How many bosons? The ground state of the Bose–Hubbard model on a square

The bonds ⟨ij⟩ are 1–2, 1–4, 2–3, 3–4. Any number N of bosons have H = −Σ t(bᵢ†bⱼ + bⱼ†bᵢ) + Σ U nᵢ(nᵢ − 1)/2 − μN. Enclose the lowest eigenvalue E₀ for
  (a) t = 3; U = 8; μ = −5
  (b) t = 2; U = 4; μ = −3

Bounds are rounded outwards (lower ones down, upper ones up). Percentages come from the rounded numbers as printed.

(a) For positive ψ and no positive off-diagonal element, the least ratio Hψ/ψ is a lower bound (Barta). For one boson, the hopping maps (1, 1, 1, 1) to (−6, −6, −6, −6), so it gives each boson at least −6. The energy is thus at least −N plus 8 times the number of pairs that share a site when the bosons are spread evenly. For N = 0, 1, 2, … that is 0, −1, −2, −3, −4, 3, 10, 17, and this convex bound rises from there. Within each sector below, H is written without −μN, and E(N) is its lowest level.

Take N = 4. Use the symmetric wavefunction ψ of the N positions, labelled by the sites' occupations. A hop from a site with n bosons then carries a factor n. No off-diagonal element is positive, so by Perron–Frobenius some ground state is nonnegative and has every symmetry. Up to the site permutations (1 2 3 4) and (1 3), the amplitudes (with their weights) are ψ₁ on 4000 (4), ψ₂ on 3100 (32), ψ₃ on 3010 (16), ψ₄ on 2200 (24), ψ₅ on 2110 (96), ψ₆ on 2101 (48), ψ₇ on 2020 (12), ψ₈ on 1111 (24). The weight w counts the configurations that share an amplitude, times N!/Π nᵢ!. H is symmetric for the squared norm Σ wψ², and ⟨H⟩ = Σ wψ(Hψ)/Σ wψ². On the amplitudes, H acts as
  (Hψ)₁ = 48ψ₁ − 24ψ₂
  (Hψ)₂ = −3ψ₁ + 24ψ₂ − 3ψ₃ − 9ψ₄ − 9ψ₆
  (Hψ)₃ = −6ψ₂ + 24ψ₃ − 18ψ₅
  (Hψ)₄ = −12ψ₂ + 16ψ₄ − 12ψ₅
  (Hψ)₅ = −3ψ₃ − 3ψ₄ + 8ψ₅ − 9ψ₆ − 3ψ₇ − 6ψ₈
  (Hψ)₆ = −6ψ₂ − 18ψ₅ + 8ψ₆
  (Hψ)₇ = −24ψ₅ + 16ψ₇
  (Hψ)₈ = −24ψ₅
ψ = (4, 8, 10, 11, 19, 17, 15, 30) gives Hψ = (0, −102, −150, −148, −289, −254, −216, −456), with ratios of about 0, −12.75, −15, −13.45, −15.21, −14.94, −14.4, −15.2. The least gives E(4) ≥ −289/19 ≥ −15.2106, and ⟨H⟩ = (−26112 − 24000 − 39072 − 527136 − 207264 − 38880 − 328320)/(64 + 2048 + 1600 + 2904 + 34656 + 13872 + 2700 + 21600) ≤ −14.9889. With μ that is [4.7894, 5.0111].

Take N = 3. The amplitudes (with their weights) are ψ₁ on 3000 (4), ψ₂ on 2100 (24), ψ₃ on 2010 (12), ψ₄ on 1110 (24). Now
  (Hψ)₁ = 24ψ₁ − 18ψ₂
  (Hψ)₂ = −3ψ₁ + 2ψ₂ − 3ψ₃ − 6ψ₄
  (Hψ)₃ = −6ψ₂ + 8ψ₃ − 12ψ₄
  (Hψ)₄ = −6ψ₂ − 6ψ₃ − 6ψ₄
ψ = (2, 4, 5, 7) gives Hψ = (−24, −55, −68, −96), with ratios of about −12, −13.75, −13.6, −13.71. The least gives E(3) ≥ −55/4 = −13.75, and ⟨H⟩ = (−192 − 5280 − 4080 − 16128)/(16 + 384 + 300 + 1176) = −6420/469 ≤ −13.6886. With μ that is [1.25, 1.3114].

Take N = 2. The amplitudes (with their weights) are ψ₁ on 2000 (4), ψ₂ on 1100 (8), ψ₃ on 1010 (4). Now
  (Hψ)₁ = 8ψ₁ − 12ψ₂
  (Hψ)₂ = −6ψ₁ − 6ψ₃
  (Hψ)₃ = −12ψ₂
ψ = (20, 31, 35) gives Hψ = (−212, −330, −372), with ratios of about −10.6, −10.65, −10.63. The least gives E(2) ≥ −330/31 ≥ −10.6452, and ⟨H⟩ = (−16960 − 81840 − 52080)/(1600 + 7688 + 4900) ≤ −10.6343. With μ that is [−0.6452, −0.6343].

Take N = 1. The amplitudes (with their weights) are ψ₁ on 1000 (4). Now
  (Hψ)₁ = −6ψ₁
ψ = (1) gives Hψ = (−6), and the ratios are all equal, so E(1) = −6. With μ that is [−1, −1].

Every untreated N is above −1 by the first list. Comparing the intervals, the ground state has N = 1. The bounds meet, so E₀ = −1.

(b) For one boson, the hopping maps (1, 1, 1, 1) to (−4, −4, −4, −4), so it gives each boson at least −4. The energy is thus at least −N plus 4 times the number of pairs that share a site when the bosons are spread evenly. For N = 0, 1, 2, … that is 0, −1, −2, −3, −4, −1, 2, 5, and this convex bound rises from there.

Take N = 4. Up to the site permutations (1 2 3 4) and (1 3), the amplitudes (with their weights) are ψ₁ on 4000 (4), ψ₂ on 3100 (32), ψ₃ on 3010 (16), ψ₄ on 2200 (24), ψ₅ on 2110 (96), ψ₆ on 2101 (48), ψ₇ on 2020 (12), ψ₈ on 1111 (24). Now
  (Hψ)₁ = 24ψ₁ − 16ψ₂
  (Hψ)₂ = −2ψ₁ + 12ψ₂ − 2ψ₃ − 6ψ₄ − 6ψ₆
  (Hψ)₃ = −4ψ₂ + 12ψ₃ − 12ψ₅
  (Hψ)₄ = −8ψ₂ + 8ψ₄ − 8ψ₅
  (Hψ)₅ = −2ψ₃ − 2ψ₄ + 4ψ₅ − 6ψ₆ − 2ψ₇ − 4ψ₈
  (Hψ)₆ = −4ψ₂ − 12ψ₅ + 4ψ₆
  (Hψ)₇ = −16ψ₅ + 8ψ₇
  (Hψ)₈ = −16ψ₅
ψ = (6, 12, 15, 15, 24, 22, 20, 34) gives Hψ = (−48, −120, −156, −168, −272, −248, −224, −384), with ratios of about −8, −10, −10.4, −11.2, −11.33, −11.27, −11.2, −11.29. The least gives E(4) ≥ −34/3 ≥ −11.3334, and ⟨H⟩ = (−1152 − 46080 − 37440 − 60480 − 626688 − 261888 − 53760 − 313344)/(144 + 4608 + 3600 + 5400 + 55296 + 23232 + 4800 + 27744) ≤ −11.2224. With μ that is [0.6666, 0.7776].

Take N = 3. The amplitudes (with their weights) are ψ₁ on 3000 (4), ψ₂ on 2100 (24), ψ₃ on 2010 (12), ψ₄ on 1110 (24). Now
  (Hψ)₁ = 12ψ₁ − 12ψ₂
  (Hψ)₂ = −2ψ₁ − 2ψ₃ − 4ψ₄
  (Hψ)₃ = −4ψ₂ + 4ψ₃ − 8ψ₄
  (Hψ)₄ = −4ψ₂ − 4ψ₃ − 4ψ₄
ψ = (15, 26, 31, 40) gives Hψ = (−132, −252, −300, −388), with ratios of about −8.8, −9.69, −9.68, −9.7. The least gives E(3) ≥ −97/10 = −9.7, and ⟨H⟩ = (−7920 − 157248 − 111600 − 372480)/(900 + 16224 + 11532 + 38400) ≤ −9.6821. With μ that is [−0.7, −0.6821].

Take N = 2. The amplitudes (with their weights) are ψ₁ on 2000 (4), ψ₂ on 1100 (8), ψ₃ on 1010 (4). Now
  (Hψ)₁ = 4ψ₁ − 8ψ₂
  (Hψ)₂ = −4ψ₁ − 4ψ₃
  (Hψ)₃ = −8ψ₂
ψ = (20, 28, 31) gives Hψ = (−144, −204, −224), with ratios of about −7.2, −7.29, −7.23. The least gives E(2) ≥ −51/7 ≥ −7.2858, and ⟨H⟩ = (−11520 − 45696 − 27776)/(1600 + 6272 + 3844) ≤ −7.2543. With μ that is [−1.2858, −1.2543].

Every untreated N is above −1.2543 by the first list. Comparing the intervals, the ground state has N = 2.

Hence −1.2858 ≤ E₀ ≤ −1.2543, a gap of 2.5% of the trial energy's depth below the vacuum (at 0). Numerically (uncertified) E₀ ≈ −1.2544, so the lower bound has over 99% of the slack.